Barta's bound for the Heisenberg model on a 10-site fragment of the square lattice

For 10 spins 1/2, H = Σ Sᵢ·Sⱼ over 11 bonds: 1–2, 2–3, 3–4, 3–6, 4–5, 4–7, 5–8, 6–7, 6–9, 7–8, 9–10. Bound the lowest energy E with total Sᶻ = 0, and the step from E to the lowest energy with Sᶻ = 1.

Bounds are rounded outwards (lower ones down, upper ones up) unless marked “about”. Errors and the step's range come from the printed bounds.

Rotating the sublattice {1,3,5,7,9} by π about z (Marshall) makes every exchange element −1/2, so E ≥ min Hψ/ψ for any ψ > 0 on the 252 configurations with 5 spins down. By Lieb–Mattis the ground state has spin (5 − 5)/2 = 0, so E is its energy. If a counts antiparallel bonds, ψ = 1 has Hψ/ψ = 2.75 − a. As a is at most 11 and averages 11×2×5×5/(10×9) = 55/9, −8.25 ≤ E ≤ −3.361.

Take ψ = tᵃ with t = 1.34. Exchanging an antiparallel bond's spins adds −½t^(the change in a) to the diagonal energy. The worst configuration at each a:
a | configurations | down spins of the worst | Hψ/ψ
11 | 2 | {1,3,5,7,9} | −2.75 − ½(2t⁻¹ + t⁻² + 4t⁻³ + 4t⁻⁴) ≥ −5.227
10 | 4 | {2,3,5,7,9} | −2.25 − ½(t + t⁻¹ + 3t⁻² + 3t⁻³ + 2t⁻⁴) ≥ −5.063
9 | 8 | {1,3,4,8,9} | −1.75 − ½(2 + 6t⁻¹ + t⁻²) ≥ −5.268
8 | 28 | {2,5,6,7,9} | −1.25 − ½(t² + t + 1 + 4t⁻¹ + t⁻²) ≥ −5.089
7 | 60 | {1,3,4,5,9} | −0.75 − ½(t⁴ + t² + 1 + 4t⁻¹) ≥ −5.253
6 | 60 | {2,3,4,5,9} | −0.25 − ½(t⁴ + 2t² + t + 2t⁻¹) ≥ −5.074
5 | 52 | {1,6,7,8,9} | 0.25 − ½(2t⁴ + t² + 2t) ≥ −5.212
4 | 28 | {2,3,4,6,7} | 0.75 − ½(3t³ + t) ≥ −3.530
3 | 10 | {1…5} | 1.25 − ½(2t⁴ + t²) ≥ −2.872
So E ≥ −5.268. Raising t worsens the row a = 7, and lowering it a = 9. Numerically, those values of a hold 18% and 15% of the true state's weight.

For comparison, H is the sum of the stars of 1, 2 and 3 bonds around {1,3,5,7,9}, with the minima −(1 + 2)/4, −(2 + 2)/4 and −(3 + 2)/4, so E ≥ −0.75 − 2×1 − 2×1.25 = −5.25.

The eigenvector certifies −4.84611 ≤ E ≤ −4.84610. Barta's and Rayleigh's bounds, each optimized, with parameters counted after symmetry and errors relative to that upper end:
  tᵃ (1 parameter): −5.263 (8.6%) and −4.538 (6.4%)
  a factor per bond (7 parameters): −5.061 (4.4%) and −4.780 (1.4%)
  + pairs at distance 2 (13 parameters): −5.002 (3.2%) and −4.833 (0.27%)
  + all pairs (20 parameters): −4.914 (1.4%) and −4.8439 (0.045%)
Rayleigh's best t is about 1.543, and at its unrounded value Barta's bound is about −8.2.

With 4 spins down, such functions give [−4.427, −4.298]. So by them alone the singlet–triplet gap lies between −4.427 + 4.8439 = 0.4169 and −4.298 + 4.914 = 0.616. That sector's eigenvector certifies [−4.30953, −4.30952], and the two eigenvectors narrow the difference to [0.53657, 0.53659].